Local energies for the quantum Fredrickson–Andersen model on an open chain of three sites

The bonds ⟨ij⟩ are 1–2, 2–3. Each site is 0 or 1 (excited, at energy δ), and at least one is excited. A site flips with amplitude −g times its number of excited neighbours. Enclose the lowest eigenvalue E₀ for
  (a) g = 1; δ = 6
  (b) g = 1; δ = 12
  (c) g = 1 on site 2 and 2 elsewhere; δ = 3 on site 2 and −4 elsewhere

Bounds are rounded outwards (lower ones down, upper ones up). Percentages come from the rounded numbers as printed.

(a) No off-diagonal element is positive, so by Perron–Frobenius some ground state is nonnegative and has every symmetry. Up to the site permutation (1 3), the amplitudes (with their weights) are ψ₁ on 100 (2), ψ₂ on 010 (1), ψ₃ on 110 (2), ψ₄ on 101 (1), ψ₅ on 111 (1). The weight w counts the configurations that share an amplitude. H is symmetric for the squared norm Σ wψ², and ⟨H⟩ = Σ wψ(Hψ)/Σ wψ². On the amplitudes, H acts as
  (Hψ)₁ = 6ψ₁ − ψ₃
  (Hψ)₂ = 6ψ₂ − 2ψ₃
  (Hψ)₃ = −ψ₁ − ψ₂ + 12ψ₃ − ψ₅
  (Hψ)₄ = 12ψ₄ − 2ψ₅
  (Hψ)₅ = −2ψ₃ − 2ψ₄ + 18ψ₅
The row sums are 5, 4, 9, 10, 14, so E₀ ≥ 4 (Gershgorin).

For any positive ψ, the lowest level is a weighted average of the entry-by-entry ratios Hψ/ψ, as the overlap of ψ with that nonnegative ground state shows. So the least ratio is a lower bound (Barta), while ⟨H⟩ is an upper bound. ψ = (2, 3, 1, 1, 1) gives Hψ = (11, 16, 6, 10, 14), with ratios of about 5.5, 5.33, 6, 10, 14. The least gives E₀ ≥ 16/3 ≥ 5.3333, and ⟨H⟩ = (44 + 48 + 12 + 10 + 14)/(8 + 9 + 2 + 1 + 1) = 128/21 ≤ 6.0953.

ψ = (4, 8, 2, 1, 1) gives Hψ = (22, 44, 11, 10, 12), with ratios 5.5, 5.5, 5.5, 10, 12. The least gives E₀ ≥ 11/2 = 5.5, and ⟨H⟩ = (176 + 352 + 44 + 10 + 12)/(32 + 64 + 8 + 1 + 1) = 297/53 ≤ 5.6038.

ψ = (44, 88, 21, 2, 4) gives Hψ = (243, 486, 116, 16, 26), with ratios of about 5.52, 5.52, 5.52, 8, 6.5. The least gives E₀ ≥ 243/44 ≥ 5.5227, and ⟨H⟩ = (21384 + 42768 + 4872 + 32 + 104)/(3872 + 7744 + 882 + 4 + 16) ≤ 5.5249.

Hence 5.5227 ≤ E₀ ≤ 5.5249, a gap of 0.46% of the trial energy's depth below the best unsymmetrized configuration (at 6). Numerically (uncertified) E₀ ≈ 5.52434, so the lower bound has 75% of the slack.

(b) Now
  (Hψ)₁ = 12ψ₁ − ψ₃
  (Hψ)₂ = 12ψ₂ − 2ψ₃
  (Hψ)₃ = −ψ₁ − ψ₂ + 24ψ₃ − ψ₅
  (Hψ)₄ = 24ψ₄ − 2ψ₅
  (Hψ)₅ = −2ψ₃ − 2ψ₄ + 36ψ₅
The row sums are 11, 10, 21, 22, 32, so E₀ ≥ 10.

ψ = (3, 6, 1, 1, 1) gives Hψ = (35, 70, 14, 22, 32), with ratios of about 11.67, 11.67, 14, 22, 32. The least gives E₀ ≥ 35/3 ≥ 11.6666, and ⟨H⟩ = (210 + 420 + 28 + 22 + 32)/(18 + 36 + 2 + 1 + 1) = 356/29 ≤ 12.2759.

ψ = (8, 15, 2, 1, 1) gives Hψ = (94, 176, 24, 22, 30), with ratios of about 11.75, 11.73, 12, 22, 30. The least gives E₀ ≥ 176/15 ≥ 11.7333, and ⟨H⟩ = (1504 + 2640 + 96 + 22 + 30)/(128 + 225 + 8 + 1 + 1) = 4292/363 ≤ 11.8237.

ψ = (16, 32, 4, 1, 1) gives Hψ = (188, 376, 47, 22, 26), with ratios 11.75, 11.75, 11.75, 22, 26. The least gives E₀ ≥ 47/4 = 11.75, and ⟨H⟩ = (6016 + 12032 + 376 + 22 + 26)/(512 + 1024 + 32 + 1 + 1) = 9236/785 ≤ 11.7657.

Hence 11.75 ≤ E₀ ≤ 11.7657, a gap of 6.7% of the trial energy's depth below the best unsymmetrized configuration (at 12). Numerically E₀ ≈ 11.7534, so the upper bound has 78% of the slack.

(c) Now
  (Hψ)₁ = −4ψ₁ − ψ₃
  (Hψ)₂ = 3ψ₂ − 4ψ₃
  (Hψ)₃ = −ψ₁ − 2ψ₂ − ψ₃ − 2ψ₅
  (Hψ)₄ = −8ψ₄ − 2ψ₅
  (Hψ)₅ = −4ψ₃ − 2ψ₄ − 5ψ₅
The row sums are −5, −1, −6, −10, −11, so E₀ ≥ −11.

ψ = (1, 1, 2, 5, 4) gives Hψ = (−6, −5, −13, −48, −38), with ratios −6, −5, −6.5, −9.6, −9.5. The least gives E₀ ≥ −48/5 = −9.6, and ⟨H⟩ = (−12 − 5 − 52 − 240 − 152)/(2 + 1 + 8 + 25 + 16) = −461/52 ≤ −8.8653.

ψ = (1, 2, 4, 20, 13) gives Hψ = (−8, −10, −35, −186, −121), with ratios of about −8, −5, −8.75, −9.3, −9.31. The least gives E₀ ≥ −121/13 ≥ −9.3077, and ⟨H⟩ = (−16 − 20 − 280 − 3720 − 1573)/(2 + 4 + 32 + 400 + 169) = −5609/607 ≤ −9.2405.

ψ = (3, 5, 15, 87, 55) gives Hψ = (−27, −45, −138, −806, −509), with ratios of about −9, −9, −9.2, −9.26, −9.25. The least gives E₀ ≥ −806/87 ≥ −9.2644, and ⟨H⟩ = (−162 − 225 − 4140 − 70122 − 27995)/(18 + 25 + 450 + 7569 + 3025) ≤ −9.2580.

Hence −9.2644 ≤ E₀ ≤ −9.2580, a gap of 0.51% of the trial energy's depth below the best unsymmetrized configuration (at −8). Numerically E₀ ≈ −9.25814, so the lower bound has 98% of the slack.